Anharmonic zero-point energy of BrPO

In dimensionless normal coordinates q ∈ ℝ³, without rotational and Coriolis terms, model BrPO by H = Σωᵢ(pᵢ² + qᵢ²)/2 + V₃ + V₄ + 0.15Σqᵢ⁶, with pᵢ = −i∂ᵢ. In cm⁻¹, ω₁ = 1287 (O–P stretch), ω₂ = 403 (mixed) and ω₃ = 244 (mixed), and

V₃ = −67q₁³ + 38q₁q₂² − 65q₁q₂q₃ + 28q₁q₃² − 11q₂³ − 16q₂²q₃ − 5.5q₂q₃² − 6.4q₃³,
V₄ = 4.3q₁⁴ − 7.7q₁²q₂² + 14q₁²q₂q₃ − 6.3q₁²q₃² + 0.94q₂⁴ + 3.7q₂²q₃² + 0.56q₃⁴.

These are the leading terms, rounded, of a fit to B3LYP/def2-TZVPP gradients, and the sextic wall is added by hand. Bound the lowest eigenvalue E. All claims are about this model, not about experiment.

Bounds, including any figure marked "at least", are rounded outwards (lower ones down, upper ones up), and the threshold for t is rounded up. Widths and percentages come from the printed numbers.

The wall is needed. Without it, the potential along q = t(1, 0, 1) is 765.5t² − 45.4t³ − 1.44t⁴, negative beyond t = 12.2, so a wave packet moved out there has arbitrarily low energy.

The harmonic ground state has energy 967, plus ¾(4.3 + 0.94 + 0.56) + ¼(−7.7 − 6.3 + 3.7) = 1.775 from V₄ and 0.84375 from the wall. So E ≤ 969.61875. At second order, V₃'s mean slopes lower this by 67.5²/2574 + 19.25²/806 + 17.6²/488 = 2.865, and its three-quantum states by 1.614 (0.872 from q₁³). The result, 965.140, is no bound.

For polynomials Wᵢ(q), ‖(∂ᵢ + Wᵢ)ψ‖² ≥ 0 says that pᵢ² ≥ ∂ᵢWᵢ − Wᵢ². So E ≥ L if the potential plus Σωᵢ(∂ᵢWᵢ − Wᵢ²)/2 − L is a sum of squares. A semidefinite program finds W and a Gram matrix of size 20, which are then made exact and checked. The slack is the distance from L to the best upper bound, 965.225, relative to the 4.39 by which the harmonic state lies above that.

terms in Wᵢ | coefficients | L | slack | time
linear | 12 | 714.4 | 5710% | 100 ms
linear, and qᵢ², qᵢ³ | 18 | 891.1 | 1690% | 100 ms
any quadratic (without qᵢ³) | 30 | 886.9 | 1780% | 100 ms
cubic in qᵢ and one other mode | 48 | 944.0 | 483% | 200 ms
any cubic | 60 | 964.76 | 11% | 300 ms

Ritz's method gives E ≤ 966.79 with up to 2 quanta (10 states), 965.230 with up to 4 quanta (35 states) and 965.225 with up to 6 quanta (84 states). Up to 14 quanta change none of these digits.

The last certificate's largest terms are

W₁ ≈ 0.999q₁ − 0.052q₁² − 0.043 − 0.031q₂q₃ + 0.017q₂²
W₂ ≈ 1.001q₂ − 0.041q₁q₃ + 0.04q₁q₂ − 0.028q₂q₃ − 0.028
W₃ ≈ 1.001q₃ − 0.048 − 0.035q₁q₂ + 0.031q₁q₃ − 0.025q₃²

To first order, −67q₁³ calls for 3·(−67)/3861 = −0.052 as the coefficient of q₁² in W₁; the optimum has −0.052. The dual program is a relaxation: it minimizes the energy over moments of q that obey just these inequalities. The next table gives the fall in L when one Wᵢ alone is kept linear, and uncertified moments for linear W / cubic W / the best Ritz state.

mode | loss | ⟨q⟩ | ⟨q²⟩ | ⟨q⁴⟩
1 (1287) | 94 | −0.046 / 0.052 / 0.052 | 0.629 / 0.508 / 0.507 | 14.48 / 0.76 / 0.78
2 (403) | 9.1 | 0.016 / 0.047 / 0.046 | 0.991 / 0.504 / 0.503 | 22.40 / 0.77 / 0.76
3 (244) | 4.2 | 0.030 / 0.070 / 0.070 | 1.059 / 0.506 / 0.504 | 22.67 / 0.77 / 0.76

Of the first row's slack, the second row (one-mode terms) removes 70%, and the fourth (those and pairs of modes) 92%. For this model of BrPO, 964.76 ≤ E ≤ 965.225, a width of 0.048% of E. The harmonic value 967 is too high by at least 1.7, and the second-order one is not excluded. With the wall raised from 0.15, the same methods give [965.8, 967.0] (width 1.2) at 0.45 and [969.3, 972.6] (width 3.3) at 1.5.

Gaps and ratios use the printed bounds unless stated. Intermediate decimals and uncertified values are each rounded from full precision. The final lower bound is the row 'any cubic', and needs its whole certificate, not just the terms printed.